Choosing moments to bound the energy of a 12-site piece of the triangular lattice in the extended Hubbard model

The sites, with one orbital each, lie on a triangular grid:

       1   2
 3   4   5   6
   7       8
 9  10      11  12

The 17 nearest-neighbour bonds are 1–2, 3–4–5–6, 9–10, 11–12, 1–4, 1–5, 2–5, 2–6, 3–7, 4–7, 5–8, 6–8, 7–9, 7–10 and 8–11. The Hamiltonian is H = −t Σ hᵢⱼ + U Σ nᵢ↑nᵢ↓ + V Σ (nᵢ − 1)(nⱼ − 1), where hᵢⱼ = Σσ (c†ᵢσ cⱼσ + h.c.) hops along a bond. Here t = 1, U = 4 and V = 1 on the bonds, so energies are in units of t.

E₀ is the lowest energy of this finite lattice model with eight electrons. Which of 10 families of constraints raise a lower bound on it most cheaply?

Bounds are rounded outwards (lower ones down, upper ones up), and in the table of candidates, shares between 1.5% and 2% are rounded down. Unless stated otherwise, gaps and percentages come from the printed numbers.

The one-electron levels are −3.380, −2.453, −1.468, −1.019, −0.421, 0.214, 0.844, 1, 1.394, 1.547, 1.650 and 2.091, so eight free electrons close a shell below a gap of 0.598, at a total of −16.64. With the interaction, the best determinant found, which breaks spin symmetry with |n↑ − n↓| up to 0.47, gives E₀ ≤ −11.819, and a Lanczos vector of spin 0 over 245,025 determinants gives E₀ ≤ −12.807. Their difference, 0.988, serves as the correlation energy.

A ground state makes the matrix ⟨A†B⟩ positive semidefinite for A, B in any list of operators, and has ⟨A†(Σnᵢ − 8)⟩ = 0, so the least ⟨H⟩ under these conditions is a lower bound. The first list has 1, cᵢσ, nᵢ, nᵢ↑nᵢ↓, cᵢ↑cᵢ↓, the spins Sᵢ and their adjoints. Averaging over spin rotations and the symmetry (9↔10) leaves 413 unknown moments, and the bound is −17.006. No state has the optimal moments found. They make site 7 empty, single and double with probabilities p₀ = 0.167, p₁ = 0.833 and p₂ = 0.000, for which Cauchy–Schwarz limits √(⟨h₃₇⟩² + ⟨h₄₇⟩² + ⟨h₇₉⟩² + ⟨h₇,₁₀⟩²) to √(8p₁)(√p₀ + √p₂) = 1.05, yet they have √(0.856² + 0.801² + 1.105² + 1.105²) = 1.95.

At site 1 the equations of motion are
  [c₁↑, H] = −c₂↑ − c₄↑ − c₅↑ + 4n₁↓c₁↑ + φc₁↑,
  [n₁↓c₁↑, H] = 4n₁↓c₁↑ + φn₁↓c₁↑ − (n₁↓c₂↑ − S⁻₁c₂↓ + c†₂↓c₁↑c₁↓) − (n₁↓c₄↑ − S⁻₁c₄↓ + c†₄↓c₁↑c₁↓) − (n₁↓c₅↑ − S⁻₁c₅↓ + c†₅↓c₁↑c₁↓),
where φ = (n₂ − 1) + (n₄ − 1) + (n₅ − 1) is the potential of the other sites.
They suggest some of these 10 candidates, each taken together with adjoints, spin-rotated images and i ↔ j:
- Hubbard operators: nᵢ↓cᵢ↑ on the 12 sites
- spin-flip hops: c†ᵢ↑cⱼ↓ on the 17 bonds
- triplet pairs: cᵢ↑cⱼ↑ on the 17 bonds
- spin-dressed electrons: Sᶻᵢcⱼ↑ + S⁻ᵢcⱼ↓ on the 17 bonds
- pair-dressed holes: c†ⱼ↓cᵢ↑cᵢ↓ on the 17 bonds
- spin twists: Sᵢ×Sⱼ on the 17 bonds
- spin-dressed Hubbard operators: Sᶻᵢ(nⱼ↓ − ½)cⱼ↑ + S⁻ᵢ(nⱼ↑ − ½)cⱼ↓ on the 17 bonds
- distant charge dressings: nᵢcₖ↑ on the 17 pairs i, k two bonds apart
- two-site density matrices: ρ ⪰ 0 on the 17 bonds
- three-site density matrices: ρ ⪰ 0 on the 26 connected triples

Each round tries every candidate left. The table gives the share of the remaining gap that it closes, and in brackets the moments that it adds. Of those that close at least 2% and a third of the round's largest share, the best per added moment is kept. A row ends when its family is kept, and too large means over 3500 moments. Nothing tried in round 5 reaches 2%, so we stop there. Figures for sets whose bounds aren't printed use unrounded values.

candidate | round 1 | round 2 | round 3 | round 4 | round 5
Hubbard operators | 44% (167) | 39% (120)
spin-flip hops | 1% (405) | 3% (374) | <0.1% (374) | 0.2% (374) | too large
triplet pairs | 0% (107) | 0.2% (107) | 0% (107) | 0% (107) | 0% (107)
spin-dressed electrons | 0% (750) | 16% (703) | 15% (952) | 25% (1709)
pair-dressed holes | 30% (700) | 20% (669) | 1.8% (951) | 6% (1708) | too large
spin twists | 0% (107) | 1% (107) | <0.1% (107) | 0.1% (107) | <0.1% (107)
spin-dressed Hubbard operators | 0% (822) | 12% (775) | 7% (952) | 6% (1761) | too large
distant charge dressings | 14% (712) | 12% (712) | 46% (935)
two-site density matrices | 24% (47)
three-site density matrices | 57% (1698) | 44% (1651) | 36% (1606) | 18% (1534) | too large

round | added | moments | largest block | seconds for the kept set | E₀ ≥ | gap/correlation energy
1 | two-site density matrices | 460 | 22 | 0.3 | −15.990 | 322%
2 | Hubbard operators | 580 | 22 | 0.3 | −14.747 | 196%
3 | distant charge dressings | 1515 | 52 | 2.3 | −13.855 | 106%
4 | spin-dressed electrons | 3224 | 83 | 13 | −13.591 | 79%

The spin-dressed electrons work together with the two-site density matrices: they raise the bound by under 0.001 in round 1, but by 0.516 in round 2. Once the Hubbard operators are in, the gain from pair-dressed holes falls from 0.631 to 0.036. Leaving one family out of the final set multiplies its gap by 1.02 (two-site density matrices), 2.8 (Hubbard operators), 2.1 (distant charge dressings) and 1.34 (spin-dressed electrons).

Here are some uncertified moments of the optima found, beside the symmetry-averaged trial state's. Spin correlations are left out where the energy needn't fix them yet.

moment | round 1 | round 2 | round 4 | trial state
⟨n₁⟩ | 0.695 | 0.673 | 0.613 | 0.572
⟨n₂⟩ | 0.647 | 0.613 | 0.633 | 0.636
⟨n₃⟩ | 0.515 | 0.587 | 0.536 | 0.534
⟨n₄⟩ | 0.805 | 0.806 | 0.822 | 0.852
⟨n₅⟩ | 0.710 | 0.726 | 0.700 | 0.697
⟨n₁↑n₁↓⟩ | 0.003 | 0.041 | 0.041 | 0.042
⟨n₂↑n₂↓⟩ | 0.003 | 0.048 | 0.045 | 0.051
⟨n₃↑n₃↓⟩ | 0.008 | 0.021 | 0.024 | 0.026
⟨n₄↑n₄↓⟩ | 0.049 | 0.114 | 0.117 | 0.132
⟨n₅↑n₅↓⟩ | 0.017 | 0.100 | 0.084 | 0.085
⟨h₁₂⟩ | 0.820 | 0.821 | 0.754 | 0.681
⟨h₁₄⟩ | 1.028 | 0.912 | 0.925 | 0.967
⟨h₁₅⟩ | 0.916 | 0.892 | 0.868 | 0.878
⟨h₂₅⟩ | 0.946 | 0.988 | 0.962 | 1.006
⟨h₂₆⟩ | 0.862 | 0.774 | 0.799 | 0.873
⟨S₁·S₂⟩ | – | – | −0.083 | −0.051
⟨S₁·S₄⟩ | – | – | −0.122 | −0.125
⟨S₁·S₅⟩ | – | – | −0.102 | −0.103
⟨S₂·S₅⟩ | – | – | −0.124 | −0.139

The mean occupations per one-electron orbital, each rounded on its own, are:

level | round 1 | round 2 | round 4 | trial state
−3.380 | 1.994 | 1.981 | 1.957 | 1.950
−2.453 | 1.984 | 1.962 | 1.936 | 1.934
−1.468 | 1.844 | 1.805 | 1.817 | 1.827
−1.019 | 1.933 | 1.600 | 1.672 | 1.793
−0.421 | 0.154 | 0.499 | 0.333 | 0.185
0.214 | 0.032 | 0.064 | 0.082 | 0.099
0.844 | 0.018 | 0.020 | 0.046 | 0.043
1.000 | 0.027 | 0.036 | 0.049 | 0.042
1.394 | 0.005 | 0.013 | 0.032 | 0.034
1.547 | 0.002 | 0.006 | 0.026 | 0.029
1.650 | 0.004 | 0.004 | 0.026 | 0.035
2.091 | 0.003 | 0.009 | 0.022 | 0.029

With the multipliers checked in interval arithmetic, the families kept give −13.591 ≤ E₀ ≤ −12.807. For other values of V, here is the bracket with the first list and Hubbard operators, and the share of it that one more family closes. Families that would need 1800 moments or more in the original model are left out.

V | 0 | 0.5 | 2 | 4
E₀ ≤ | −12.951 | −12.783 | −13.469 | −19.880
E₀ ≥ | −13.937 | −14.461 | −17.596 | −28.125
spin-flip hops | 0% | 1% | 0.3% | 6%
triplet pairs | 0% | 0% | 0% | 2%
spin-dressed electrons | 70% | 34% | 3% | 5%
pair-dressed holes | 17% | 11% | 3% | 6%
spin twists | 0% | 0% | 0% | 0%
spin-dressed Hubbard operators | 33% | 16% | 1% | 2%
distant charge dressings | 16% | 43% | 60% | 51%
two-site density matrices | 24% | 23% | 16% | 34%